Bazley's bounds for two electrons on a sphere

Two electrons on the surface of a sphere in ℝ³ have H = −½(∇₁² + ∇₂²) + V, with V = 0.8/r along the chord r, for unit radius. For a radius of 0.8 bohr the energy is E/0.64 hartree. E is the second level of symmetry ¹S, whose states are functions of r alone.

Bounds are rounded outwards (lower ones down, upper ones up). Gaps and other percentages come from the printed numbers.

Write the state as f(r) times the free state with orbital momenta 0 and 0. On f, H = K + V, and means ⟨…⟩ have the weight r on [0, 2]. Here Krᵏ = ¼k(k + 2) rᵏ − k² rᵏ⁻², so Kr² = −4 + 2r² and Kr⁴ = −16r² + 6r⁴. ⟨Krᵏ⟩ = 0 and ⟨r⟩ = 4/3 give ⟨r⁻¹⟩ = 1, ⟨r²⟩ = 2, ⟨r³⟩ = 16/5, ⟨r⁴⟩ = 16/3, ⟨r⁵⟩ = 64/7, ⟨r⁶⟩ = 16, ⟨r⁷⟩ = 256/9, ⟨r⁸⟩ = 256/5 and ⟨r⁹⟩ = 1024/11.

K has eigenfunctions f₀ = 1, f₁ = 1 − (1/2)r² and f₂ = 1 − (3/2)r² + (3/8)r⁴, at 0, 2 and 6, and ⟨f₁²⟩ = ⟨1 − r² + (1/4)r⁴⟩ = 1 − 2 + 4/3 = 1/3 and ⟨f₂²⟩ = ⟨1 − 3r² + 3r⁴ − (9/8)r⁶ + (9/64)r⁸⟩ = 1 − 6 + 16 − 18 + 36/5 = 1/5. If P projects on the first n, Schwarz's inequality gives Bazley's V ≥ P(PV⁻¹P)⁻¹P. K plus this smaller operator is an n × n matrix with all other levels untouched, so its levels are lower bounds. V⁻¹ = r/0.8 needs
⟨f₀|r|f₀⟩ = ⟨r⟩ = 4/3
⟨f₀|r|f₁⟩ = ⟨r − (1/2)r³⟩ = 4/3 − 8/5 = −4/15
⟨f₁|r|f₁⟩ = ⟨r − r³ + (1/4)r⁵⟩ = 4/3 − 16/5 + 16/7 = 44/105
⟨f₀|r|f₂⟩ = ⟨r − (3/2)r³ + (3/8)r⁵⟩ = 4/3 − 24/5 + 24/7 = −4/105
⟨f₁|r|f₂⟩ = ⟨r − 2r³ + (9/8)r⁵ − (3/16)r⁷⟩ = 4/3 − 32/5 + 72/7 − 16/3 = −4/35
⟨f₂|r|f₂⟩ = ⟨r − 3r³ + 3r⁵ − (9/8)r⁷ + (9/64)r⁹⟩ = 4/3 − 48/5 + 192/7 − 32 + 144/11 = 292/1155.
Normalized, V⁻¹ ≈ [[1.667, −0.5774, −0.1065], [−0.5774, 1.571, −0.5533], [−0.1065, −0.5533, 1.580]], which is inverted before rounding.
For n = 2, inverting and adding K gives [[0.688, 0.253], [0.253, 2.729]], with second eigenvalue 1.7085 + √(1.0205² + 0.253²) ≈ 2.760 < 6, so E ≥ 2.759.
For n = 3, inverting and adding K gives [[0.7219, 0.3221, 0.1614], [0.3221, 2.8695, 0.3262], [0.1614, 0.3262, 6.7580]], with second eigenvalue 2.886 < 12, so E ≥ 2.885.

From above, ⟨1/r − (1/2)r⟩ = 1 − 2/3 = 1/3 and ⟨1/r − r + (1/4)r³⟩ = 1 − 4/3 + 4/5 = 7/15 give the Ritz matrix [[0.800, 0.462], [0.462, 3.120]], with second eigenvalue 1.96 + √(1.16² + 0.462²) ≈ 3.209. Here are the bounds on E, with gaps relative to V's shift of this level, about 1.04.
n | lower | upper | gap
2 | 2.759 | 3.209 | 43%
3 | 2.885 | 3.081 | 19%
4 | 2.934 | 3.061 | 12%
8 | 2.994 | 3.047 | 5.1%
16 | 3.020 | 3.045 | 2.4%
32 | 3.032 | 3.044 | 1.2%
The last step divides the gap by 2.4/1.2 ≈ 2.0 ≈ 2^1.0, and 93% of the rest is the lower bound's, measured from the middle of the final enclosure. Even functions miss the cusp f′(0)/f(0) = 4/5. Inner projections and Rayleigh–Ritz on 6 powers of r, odd ones included (20 ms), give 3.043169072 ≤ E ≤ 3.043169121.